Nine strictly correlated electrons in a power-law cloud

In continuous three-dimensional space, nine electrons have a density ρ ∝ (1 + r²/4)⁻⁵. Pairs at distance d repel with w = 1/d. V is the least mean repulsion of any plan, a joint distribution of the 9 positions with density ρ.

Bounds on V are rounded outwards (lower ones down, upper ones up), and percentages come from the printed numbers unless stated otherwise.

A first bound uses only ∫r²ρ = 9·2.4 = 21.6. As Σ_{i<j} d² = 9Σ|r_i|² − |Σr_i|², the mean d² of the 36 pairs is at most (1/4)·21.6 = 5.4, and since w is falling and convex in d², V is at least 36 times w at that d²: V ≥ 15.4.

Upper bounds. The mean number N(r) within r is 1, 2, … at r = 0.595, 0.796, 0.967, 1.13, 1.31, 1.52, 1.79, 2.23. Cut ρ into 1800 thin shells of equal weight, deal them into 200 equally likely configurations, optimize each one's angles and rotate it at random. Placing electrons at N(r) = t, 1 + t, 2 + t, … for 0 < t < 1 gives V ≤ 19.711, the zigzag t, 2 − t, 2 + t, 4 − t, 4 + t, … gives 19.642, and annealing the deal gives 19.628 (5 s).

Lower bounds. Suppose w ≥ g = u(r) + u(r′) + Σ_{l≤L} K_l(r, r′) P_l(cos θ) at all radii and mutual angles θ, where each kernel K_l is positive semidefinite. Summed over all pairs and self-pairs, its term is a sum of squared multipole moments, which average at least those of ρ (zero for l > 0). So V ≥ 8∫ρu + ½∬ρρK₀ − ½Σ∫ρK_l(r, r). A semidefinite program finds g in 18 radial splines, and interval arithmetic checks it everywhere, lowering it slightly where needed. Gaps to the best plan are relative to its repulsion:
L | unknowns | V ≥ | gap | time | g at r = r′ = 1.2
0 | 171 | 15.076 | 23% | 5 s | 0.417
1 | 342 | 19.001 | 3.2% | 8 s | 0.585 + 0.236 cos θ
2 | 513 | 19.518 | 0.56% | 11 s | 0.635 + 0.311 cos θ + 0.093 P₂
3 | 684 | 19.583 | 0.23% | 14 s | 0.659 + 0.352 cos θ + 0.141 P₂ + 0.032 P₃
4 | 855 | no gain | 0.23% | 15 s | 0.659 + 0.352 cos θ + 0.141 P₂ + 0.032 P₃
Terms of g under 0.0005 in size are left out.

So 19.583 ≤ V ≤ 19.628. What follows is uncertified. In the best plan, multipole fluctuations account for 3% of the unrounded gap (l = 0), 13% (l = 1), 14% (l = 2) and 10% (l = 3). The rest is any other l, w − g on the plan's pairs, and discretization.

The bound's derivative approximates the Kantorovich potential v = δV/δρ; a trap −v would balance the repulsion. The last three columns are averages over the best plan, for an electron at r and for the count within r:
r | N(r) | ρ | v − v(3.3) | r² × outward force | distance to nearest neighbour | count's variance
0.33 | 0.20 | 1.3 | 4.38 | 0.15 | 1.1 | 0.16
0.49 | 0.60 | 1.1 | 4.13 | 0.44 | 1.1 | 0.24
0.7 | 1.49 | 0.82 | 3.72 | 1.05 | 1.1 | 0.25
0.85 | 2.31 | 0.64 | 3.39 | 1.62 | 1.1 | 0.92
1 | 3.20 | 0.48 | 3.06 | 2.23 | 1.2 | 0.65
1.1 | 3.80 | 0.39 | 2.84 | 2.64 | 1.2 | 0.55
1.3 | 4.93 | 0.25 | 2.42 | 3.42 | 1.3 | 0.60
1.5 | 5.90 | 0.16 | 2.03 | 4.11 | 1.4 | 0.84
1.7 | 6.70 | 0.096 | 1.69 | 4.70 | 1.6 | 0.59
2 | 7.56 | 0.046 | 1.24 | 5.44 | 1.7 | 0.29
2.5 | 8.35 | 0.013 | 0.649 | 6.31 | 2.0 | 0.23
3.3 | 8.81 | 0.0020 | 0 | 7.01 | 2.8 | 0.15

How closely the rounded series for g follow w at r = r′ = 1.2 (rounded and not yet lowered, they can slightly exceed it):
θ | w | L = 1 | L = 2 | L = 4
15° | 3.192 | 0.813 | 1.019 | 1.152
30° | 1.610 | 0.789 | 0.962 | 1.062
45° | 1.089 | 0.752 | 0.878 | 0.937
60° | 0.833 | 0.703 | 0.779 | 0.803
75° | 0.684 | 0.646 | 0.678 | 0.683
90° | 0.589 | 0.585 | 0.589 | 0.589
105° | 0.525 | 0.524 | 0.517 | 0.523
120° | 0.481 | 0.467 | 0.468 | 0.479
150° | 0.431 | 0.381 | 0.424 | 0.432
180° | 0.417 | 0.349 | 0.417 | 0.416

Each program's dual is a relaxed pair distribution. In any plan 9 + 2⟨Σ_{i<j} P_l(cos θ)⟩ is a mean square, but these distributions need to keep it nonnegative only for l ≤ L:
l | L = 1 | L = 2 | L = 4 | plan
1 | 0.4 | 0.02 | 0.02 | 0.1
2 | −23 | 1.8 | 1.7 | 1.8
3 | 20 | −8 | 1.1 | 0.9
4 | 28 | 34 | 13 | 20
5 | −2.9 | −0.2 | 20 | 9
6 | −0.9 | 17 | 1.1 | 14

Some of the plan's configurations, as radii and angles from the outermost, with their repulsion before rounding:
3.6 at 0°, 1.6 at 163°, 1.4 at 103°, 1.3 at 100°, 1.2 at 87°, 1.2 at 84°, 1.1 at 76°, 0.81 at 18°, 0.26 at 177°: repulsion 19.6
2.7 at 0°, 1.8 at 149°, 1.7 at 113°, 1.4 at 103°, 1.2 at 89°, 1.1 at 79°, 0.99 at 69°, 0.71 at 33°, 0.38 at 176°: repulsion 19.8
2.4 at 0°, 1.9 at 145°, 1.8 at 114°, 1.4 at 100°, 1.2 at 92°, 1.0 at 77°, 0.97 at 71°, 0.64 at 36°, 0.46 at 177°: repulsion 19.9
2.5 at 0°, 2.2 at 166°, 1.6 at 78°, 1.6 at 77°, 1.3 at 69°, 0.90 at 123°, 0.75 at 116°, 0.74 at 116°, 0.52 at 15°: repulsion 19.6
2.1 at 0°, 2.1 at 139°, 1.8 at 107°, 1.7 at 106°, 1.1 at 87°, 1.1 at 84°, 0.85 at 69°, 0.57 at 176°, 0.57 at 45°: repulsion 19.9